Flux 0 or π in the spinless t–V model on a chain with four-rings and four sites per cell

Spinless fermions move on an infinite one-dimensional lattice with sites A, B, C and D in each cell. Each cell's bonds, with the far end's cell offset in brackets, are of three types:
  α: A–D, B–C
  β: C–D
  γ: C–D(1), D–C(1)
Coordination numbers are 1 for A and B, and 4 for C and D.

  H = Σ_bonds [−t T_ij + V n_i n_j],

with T_ij = c†_i c_j + h.c. and n_i = c†_i c_i. Here t = 1 and V = −1. In a second model t has the opposite sign on D–C(1), in every cell. Which has the lower ground-state energy per site e, at n = 1/8, 1/4, 1/2, 5/8 and 3/4 fermions per site?

Bounds are rounded outwards (lower ones down, upper ones up). Gaps come from the printed numbers.

Only the product of signs around a ring matters. The mean diagonal element of the k-th power of the matrix −t_ij sums closed walks of k steps. For k = 2 to 6 it is 2.5, 0, 16.5, 0 and 142 in the first model, and 2.5, 0, 12.5, 0 and 70 in the second, so rings of four sites tell them apart.

Lower bounds come from Anderson's argument. In a symmetry-averaged state equivalent terms have equal means, so one cell of H − μ Σ n_i has the same mean as any cluster operator h with the same total coefficient for each type of term. That mean is at least the lowest level of h over all particle numbers. The equivalent sites are A ~ B and C ~ D. In the second model the symmetries may change signs of c, so within a type a hopping on a reversed bond counts with a minus sign. The coefficients are optimized on the sites C0 A1 B1 C1 D1 C2, and then on A0 C0 D0 A1 B1 C1 D1 A2 B2 C2 D2 C3 D3, in 4 s a point. Sites are named by position, so B1 is site B of cell 1. Upper bounds are from matrix-product states of bond dimension up to 56. The gap between the two is given relative to the energy that the upper bound gains over uncorrelated sites, filled at random.

For the first model at n = 1/2, with sites numbered from 1 as listed, the coefficients on six sites, at μ = −0.95, round to
  h = −1.76 T_25 − 0.24 T_34 − T_45 − 2(T_15 + T_56)/2 − 1.61 n_2 n_5 − 0.39 n_3 n_4 − n_4 n_5 − 2(n_1 n_5 + n_5 n_6)/2 + 1.57 n_2 + 0.33 n_3 + 1.15(n_1 + n_6)/2 + 0.54 n_4 + 0.21 n_5.
With 0, 1, 2, … fermions the lowest levels are about 0.00, −1.90, −2.06, −2.180, −2.182, −2.12, −1.20. The proved minimum gives e ≥ [−2.1825 − 0.95 × 2]/4 ≥ −1.0207. A separate certificate, not shown, has less rounded coefficients, and its own minimum over all particle numbers gives −1.0204.

The table's other lower bounds, including all those on 13 sites, come from separate certificates that are not shown. Unless stated otherwise, what follows uses the better lower bound in each row.
n | model | lower bound, 6 sites | lower bound, 13 sites | upper bound | uncorrelated sites | gap
1/8 | first | −0.4129 | −0.3629 | −0.3490 | −0.0195 | 4.2%
1/8 | second | −0.4129 | −0.3444 | −0.3299 | −0.0195 | 4.7%
1/4 | first | −0.6681 | −0.6218 | −0.6032 | −0.0781 | 3.5%
1/4 | second | −0.6681 | −0.6506 | −0.6385 | −0.0781 | 2.2%
1/2 | first | −1.0204 | −0.9936 | −0.9861 | −0.3125 | 1.1%
1/2 | second | −1.0204 | −0.9870 | −0.9804 | −0.3125 | 0.99%
5/8 | first | −1.1289 | −1.0870 | −1.0712 | −0.4883 | 2.7%
5/8 | second | −1.1289 | −1.0825 | −1.0645 | −0.4883 | 3.1%
3/4 | first | −1.2103 | −1.1657 | −1.1501 | −0.7031 | 3.5%
3/4 | second | −1.2103 | −1.1603 | −1.1478 | −0.7031 | 2.8%

The second energy minus the first lies, at
  n = 1/8: between −0.3444 + 0.3490 = 0.0046 and −0.3299 + 0.3629 = 0.033, so the first model is lower.
  n = 1/4: between −0.6506 + 0.6032 = −0.0474 and −0.6385 + 0.6218 = −0.0167, so the second model is lower.
  n = 1/2: between −0.9870 + 0.9861 = −0.0009 and −0.9804 + 0.9936 = 0.0132, so these bounds do not decide. The trial energies differ by 0.0057.
  n = 5/8: between −1.0825 + 1.0712 = −0.0113 and −1.0645 + 1.0870 = 0.0225, so these bounds do not decide. The trial energies differ by 0.0067.
  n = 3/4: between −1.1603 + 1.1501 = −0.0102 and −1.1478 + 1.1657 = 0.0179, so these bounds do not decide. The trial energies differ by 0.0023.
The 6-site bound has no ring in it, so it cannot tell the models apart. By continuity the two energies cross between n = 1/8 and 1/4.